Counting the levels of BH⁵⁺ under −2 at R = 6

An electron in ℝ³ has H = −½Δ − 5/r_A − 1/r_B in atomic units, with A and B fixed 6 apart. How many states, not counting spin, lie below E = −2?

Intervals for energies are rounded outwards (lower ends down, upper ends up). The percentage comes from the printed numbers.

The united atom, of charge 6, has n < 3 there, or 1 + 4 = 5 states. Separate atoms, each shifted by the other charge over R, have 1 + 4 = 5 on A under −11/6 and 0 on B under −7/6. The classical phase space holds 6.03. None of this is a proof.

With ξ = (r_A+r_B)/6, η = (r_B−r_A)/6 and axial angular momentum ±m, 2r_Ar_B(H + 2) splits into
X = −∂(ξ²−1)∂ + m²/(ξ²−1) + 36(ξ²−1) − 36ξ and Y = −∂(1−η²)∂ + m²/(1−η²) + 36(1−η²) − 24η.
Its positive prefactor keeps the number of negative directions, so each pair of eigenvalues with αᵢ + βⱼ < 0 is one level under −2, whose united-atom name has l = j+m and n = i+l+1. On Laguerre and Legendre series X and Y are diagonal plus squares. Dropping all squares gives αᵢ ≥ 12(2i+m+1) − m²/4 − 42 and βⱼ ≥ l(l+1) − 24. Keeping the squares among the first N and L coefficients raises these floors, and setting the other coefficients to zero gives ceilings. That brackets the number of levels at each m:
N | L | m=0 | m=1 | m≥2 | states | time
0 | 0 | 0–14 | 0–9 | 0–7 | 0–46 | 1 ms
2 | 3 | 2–10 | 1–5 | 0–2 | 4–24 | 5 ms
3 | 5 | 3–5 | 1 | 0 | 5–7 | 5 ms
4 | 7 | 3 | 1 | 0 | 5 | 5 ms

Here are the eigenvalues, each certified to a unit in its last place, and the last β with which each α has a negative sum. All of them grow with m, so the first empty m ends the list.
m = 0: α = −26.2, −4.0, 22.2, …; β = −11.0, 13.0, 32.0, …. −26.2 pairs up to 13.0 (1sσ, 2pσ); −4.0 pairs up to −11.0 (2sσ).
m = 1: α = −16.2, 8.2, …; β = 2.0, 24.0, …. −16.2 pairs up to 2.0 (2pπ).
m = 2: α = −6.0, …; β = 15.2, …. No sum is negative.
That makes exactly 3 + 2×(1) = 5 states.

The last level in is 2sσ, in [−3.28, −3.27], and the first out is 3dσ, in [−1.64, −1.63]. Phase space was 21% too high.

At R = 3, X's last terms become 9(ξ²−1) − 18ξ, and Y's 9(1−η²) − 12η.
m = 0: α = −14.4, −3.9, 10.3, …; β = −5.1, 7.1, 13.5, 17.8, …. −14.4 pairs up to 13.5 (1sσ to 3dσ); −3.9 pairs up to −5.1 (2sσ).
m = 1: α = −10.3, 2.3, …; β = 2.0, 12.2, …. −10.3 pairs up to 2.0 (2pπ).
m = 2: α = −6.0, …; β = 9.4, …. No sum is negative.
That makes exactly 4 + 2×(1) = 6 states. From R = 6, the list gains 3dσ.

At R = 12, X's last terms become 144(ξ²−1) − 72ξ, and Y's 144(1−η²) − 48η.
m = 0: α = −50.1, −4.0, 46.1, …; β = −23.0, 25.0, 68.8, …. −50.1 pairs up to 25.0 (1sσ, 2pσ); −4.0 pairs up to −23.0 (2sσ).
m = 1: α = −28.1, 20.1, …; β = 2.0, 48.0, …. −28.1 pairs up to 2.0 (2pπ).
m = 2: α = −6.0, …; β = 27.1, …. No sum is negative.
That makes exactly 3 + 2×(1) = 5 states.